A lower bound worked in full for SnH₂⁺ with Sn–H1 at 3.5 Å, (3e, 4o)

The model geometry is C2v, with these bond lengths in Å: each Sn–H 1.73. Angle: H1–Sn–H2 120°. From there Sn–H1 is set to 3.5 Å, the pieces moving rigidly. H is the Coulomb Hamiltonian of 3 electrons in the 4 natural orbitals of a ²A′ CASSCF/def2-SVP (core potential on Sn) solution, with 10 inner orbitals (7 a′, 3 a″) kept full.

Orbitals (Cs labels; main atomic weights):
1 (a′): on Sn; Sn 5s 76%, Sn 5p 20%
2 (a′): H1 1s
3 (a″): Sn 5pπ
4 (a′): Sn 5p

With E_pq = Σ_σ a†_pσ a_qσ, and leaving out the constant energy of the nuclei and inner orbitals, H = Σ h_pq E_pq + ½ Σ (pq|rs)(E_pq E_rs − δ_qr E_ps). The integrals below, rounded to whole millihartrees (mEh), define this finite model, whose lower bounds say nothing about the continuum. Those not related to them by permutation symmetry are zero.
h₁₁ = −1235, h₂₂ = −975, h₃₃ = −956, h₄₄ = −964, h₁₂ = −6, h₁₄ = 32, h₂₄ = 22
(11|11) = 394, (22|22) = 618, (33|33) = 398, (44|44) = 396, (11|22) = 164, (11|33) = 375, (11|44) = 375, (22|33) = 155, (22|44) = 171, (33|44) = 347
(12|12) = 2, (13|13) = 89, (14|14) = 88, (24|24) = 5, (34|34) = 25
(11|12) = −11, (11|14) = −1, (11|24) = −15, (12|14) = −8, (12|22) = 19, (12|24) = 2, (12|33) = −11, (12|44) = −9, (13|23) = −5, (13|34) = −1, (14|22) = −30, (14|24) = −4, (14|33) = −1, (14|44) = −1, (22|24) = 40, (23|34) = −2, (24|33) = −14, (24|44) = −16

Enclose its lowest doublet energy E by a trial state and a certificate short enough to check.

Energy bounds are rounded outwards (lower ones down, upper ones up), and floors on eigenvalues and the certificate's constant are rounded down. Gaps come from the printed energies.

The determinant Φ with occupations |2100⟩ has E₀ = 2h₁₁ + h₂₂ + (11|11) + 2(11|22) − (12|12) = −2725. These orthogonal functions have its spin:
E₃₁²Φ/2, with coupling to Φ (13|13) = 89, lies −2h₁₁ + 2h₃₃ − (11|11) + (33|33) − 2(11|22) + 2(22|33) + (12|12) = 546 above it
E₄₁²Φ/2, with coupling to Φ (14|14) = 88, lies −2h₁₁ + 2h₄₄ − (11|11) + (44|44) − 2(11|22) + 2(22|44) + (12|12) − (24|24) = 555 above it
On Φ and these, H − E₀ has the lower triangle [0; 89, 546; 88, 25, 555]. The coefficients 1, −0.15, −0.15 give E ≤ −2725 − 27.2025/1.045 ≤ −2751.03. Full CI, which is numerically exact, gives E ≤ −2751.502, so the correlation energy E₀ − E is 26.502 mEh.

On 3 electrons, H is a sum over pairs of K = (h + h′)/2 + v, where h and h′ act on the pair's two electrons and v is their repulsion. A doublet has on average 1.5 singlet and 1.5 triplet pairs. Each costs at least K's lowest eigenvalue for its spin (the D condition). The normalized pair 11 has 2×(−1235)/2 + 394 = −841.0, and 12 has (−1235 − 975)/2 + 164 ± 2. Here are K's blocks, as rounded lower triangles, each with a floor on its eigenvalues that was proved by exact elimination.
Singlet 11, 12, 14, 22, 24, 33, 44: [−841.0; −19.8, −939.0; 21.2, −12.0, −636.5; 2.0, 22.6, 2.8, −357.0; −11.3, −12.0, −16.0, 72.1, −793.5; 89.0, −7.1, −1.4, 0, −2.8, −558.0; 88.0, −5.7, 21.2, 5.0, −7.1, 25.0, −568.0] ≥ −946.8
Singlet 13, 23, 34: [−631.5; −19.0, −810.5; 14.0, −5.0, −588.0] ≥ −812.6
Triplet 12, 14, 24: [−943.0; 4.0, −812.5; 16.0, −8.0, −803.5] ≥ −945.0
Triplet 13, 23, 34: [−809.5; −9.0, −810.5; −16.0, 1.0, −638.0] ≥ −819.7
So E ≥ −1.5×946.8 − 1.5×945.0 = −2837.7, a gap of 325% of the correlation energy.

Holes give the Q condition. The full shell has the Fock elements F₁₁ = −1235 + 394 + 2×164 − 2 + 2×375 − 89 + 2×375 − 88 = 808, F₂₂ = −975 + 618 + 2×164 − 2 + 2×155 + 2×171 − 5 = 616, F₃₃ = −956 + 398 + 2×375 − 89 + 2×155 + 2×347 − 25 = 1082, F₄₄ = −964 + 396 + 2×375 − 88 + 2×171 − 5 + 2×347 − 25 = 1100, F₁₂ = −29, F₁₄ = −33 and F₂₄ = −2, and the energy tr(h + F) = −524. Its 5 holes have −F for h and the same repulsion, and form 4 singlet and 6 triplet pairs.
Singlet 11, 12, 14, 22, 24, 33, 44: [−10.0; −5.3, −190.0; 10.3, −22.5, −14.0; 2.0, 37.1, 2.8, 310.0; −11.3, −19.8, −5.8, 57.3, −253.0; 89.0, −7.1, −1.4, 0, −2.8, −143.0; 88.0, −5.7, 10.3, 5.0, −21.9, 25.0, −154.0] ≥ −271.3
Singlet 13, 23, 34: [−8.5; −8.8, −269.5; 6.3, −15.5, −173.5] ≥ −272.2
Triplet 12, 14, 24: [−194.0; −6.5, −190.0; 23.8, 2.3, −263.0] ≥ −270.7
Triplet 13, 23, 34: [−186.5; 1.3, −269.5; −8.3, 11.5, −223.5] ≥ −272.4
So E ≥ −524 − 4×272.2 − 6×272.4 = −3247.2, a gap of 1870%.

Subtracting squares first does better. Let γ_pq = ⟨E_pq⟩ and Γ_pq,rs = Σ_στ ⟨a†_pσ a†_qτ a_sτ a_rσ⟩ = Γ_qp,sr = Γ_rs,pq in a real state, so that ⟨H⟩ = Σ h_pq γ_pq + ½ Σ (pr|qs) Γ_pq,rs. ‖B‖² is ⟨B†B⟩ summed over any spin components, P†_pq = a†_p↑a†_q↓ + a†_q↑a†_p↓ (one term if p = q), and σ_pq = a†_p σ a_q with Pauli's matrices.
s₁ = ‖P†₂₂ + 0.16P†₁₂‖² = 1.0512 − 0.0256γ₁₁ − 1.0256γ₂₂ − 0.32γ₁₂ + 0.0256Γ₁₂,₁₂ + 0.0256Γ₁₂,₂₁ + 0.5Γ₂₂,₂₂ + 0.32Γ₁₂,₂₂
s₂ = ‖E₁₃ + 0.15E₃₁‖² = 0.0225γ₁₁ + γ₃₃ + 1.0225Γ₁₃,₃₁ + 0.3Γ₁₁,₃₃
s₃ = ‖E₁₄ − 0.76E₂₂ + 0.15E₄₁ + 0.74‖² = 0.5476 + 0.0225γ₁₁ − 0.5472γ₂₂ + γ₄₄ + 1.702γ₁₄ + 1.0225Γ₁₄,₄₁ + 0.5776Γ₂₂,₂₂ + 0.3Γ₁₁,₄₄ − 1.748Γ₁₂,₄₂
s₄ = ‖E₁₄ + 0.15E₄₁ − 0.14E₁₂ − 0.03E₂₁‖² = 0.0234γ₁₁ + 0.0196γ₂₂ + γ₄₄ − 0.28γ₂₄ + 0.0205Γ₁₂,₂₁ + 1.0225Γ₁₄,₄₁ + 0.0084Γ₁₁,₂₂ − 0.102Γ₁₁,₂₄ + 0.3Γ₁₁,₄₄ − 0.289Γ₁₂,₄₁
s₅ = ‖σ₄₄ − 0.16σ₂₄‖² = 3.0768γ₄₄ − 0.0512Γ₂₄,₂₄ − 0.0256Γ₂₄,₄₂ − 3Γ₄₄,₄₄ + 0.96Γ₂₄,₄₄
s₆ = ‖σ₃₃‖² = 3γ₃₃ − 3Γ₃₃,₃₃
s₇ = ‖σ₃₄ + 0.99σ₄₃ − 0.19σ₂₃‖² = 3.0486γ₃₃ + 3γ₄₄ − 0.0722Γ₂₃,₂₃ − 0.0361Γ₂₃,₃₂ − 3.9602Γ₃₄,₃₄ − 1.9801Γ₃₄,₄₃ + 0.3762Γ₂₃,₃₄ + 0.7524Γ₂₃,₄₃ + 1.14Γ₂₄,₃₃ − 5.94Γ₃₃,₄₄

In ⟨H⟩ − 155.1s₁ − 92.5s₂ − 36s₃ − 54s₄ − 31.6s₅ − 31.3s₆ − 24s₇, these coefficients change:
constant: −1.0512×155.1 − 0.5476×36 ≥ −182.76
γ₁₁: −1235 + 0.0256×155.1 − 0.0225×92.5 − 0.0225×36 − 0.0234×54 ≈ −1235.18
γ₂₂: −975 + 1.0256×155.1 + 0.5472×36 − 0.0196×54 ≈ −797.29
γ₃₃: −956 − 92.5 − 3×31.3 − 3.0486×24 ≈ −1215.57
γ₄₄: −964 − 36 − 54 − 3.0768×31.6 − 3×24 ≈ −1223.23
γ₁₂: −12 + 0.32×155.1 ≈ 37.63
γ₁₄: 64 − 1.702×36 ≈ 2.73
γ₂₄: 44 + 0.28×54 = 59.12
Γ₁₂,₁₂: 164 − 0.0256×155.1 ≈ 160.03
Γ₁₂,₂₁: 2 − 0.0256×155.1 − 0.0205×54 ≈ −3.08
Γ₁₃,₃₁: 89 − 1.0225×92.5 ≈ −5.58
Γ₁₄,₄₁: 88 − 1.0225×36 − 1.0225×54 ≈ −4.03
Γ₂₂,₂₂: 309 − 0.5×155.1 − 0.5776×36 ≈ 210.66
Γ₂₃,₂₃: 155 + 0.0722×24 ≈ 156.73
Γ₂₃,₃₂: 0.0361×24 ≈ 0.87
Γ₂₄,₂₄: 171 + 0.0512×31.6 ≈ 172.62
Γ₂₄,₄₂: 5 + 0.0256×31.6 ≈ 5.81
Γ₃₃,₃₃: 199 + 3×31.3 = 292.9
Γ₃₄,₃₄: 347 + 3.9602×24 ≈ 442.04
Γ₃₄,₄₃: 25 + 1.9801×24 ≈ 72.52
Γ₄₄,₄₄: 198 + 3×31.6 = 292.8
Γ₁₁,₂₂: 2 − 0.0084×54 ≈ 1.55
Γ₁₁,₂₄: −16 + 0.102×54 ≈ −10.49
Γ₁₁,₃₃: 89 − 0.3×92.5 = 61.25
Γ₁₁,₄₄: 88 − 0.3×36 − 0.3×54 = 61
Γ₁₂,₂₂: 38 − 0.32×155.1 ≈ −11.63
Γ₁₂,₄₁: −16 + 0.289×54 ≈ −0.39
Γ₁₂,₄₂: −60 + 1.748×36 ≈ 2.93
Γ₂₃,₃₄: −4 − 0.3762×24 ≈ −13.03
Γ₂₃,₄₃: −28 − 0.7524×24 ≈ −46.06
Γ₂₄,₃₃: −4 − 1.14×24 = −31.36
Γ₂₄,₄₄: −32 − 0.96×31.6 ≈ −62.34
Γ₃₃,₄₄: 25 + 5.94×24 = 167.56
Sharing each, unrounded, among its equal moments gives new integrals, and a new K.
Singlet 11, 12, 14, 22, 24, 33, 44: [−841.18; −2.25, −859.28; −0.45, −0.42, −858.23; 1.55, 5.08, 2.83, −375.98; −7.42, 4.15, −3.59, 77.47, −831.83; 61.25, −7.07, −1.41, 0, −22.17, −629.77; 61.00, −5.66, −0.45, 5.00, −23.18, 167.56, −637.63] ≥ −860.34
Singlet 13, 23, 34: [−855.96; −6.59, −848.83; −1.32, −14.76, −704.83] ≥ −860.41
Triplet 12, 14, 24: [−853.13; −0.02, −850.18; −0.15, 4.41, −843.45] ≥ −853.14
Triplet 13, 23, 34: [−844.79; 3.41, −850.56; −0.68, 1.73, −849.87] ≥ −853.19
So E ≥ −182.76 − 1.5×860.41 − 1.5×853.19 = −2753.16, a gap of 6.3%, and with the short trial state −2753.16 ≤ E ≤ −2751.03.

What each square buys, with the weights optimized afresh each time:
square | E ≥ with those up to it | E ≥ with all but it
s₁ | −2779.2 | −2822.2
s₂ | −2771.2 | −2758.9
s₃ | −2767.6 | −2764.9
s₄ | −2762.0 | −2759.9
s₅ | −2756.9 | −2757.9
s₆ | −2755.0 | −2756.1
s₇ | −2752.9 | −2755.0

A semidefinite program over all squares of aa, a†a† and a†a (DQG) certifies −2751.581 (a gap of 0.30%, in 0.03 s). Adding T1 and T2′, the sums of two squares of cubic operators whose three-electron terms cancel, gives −2751.503 (exact but for rounding).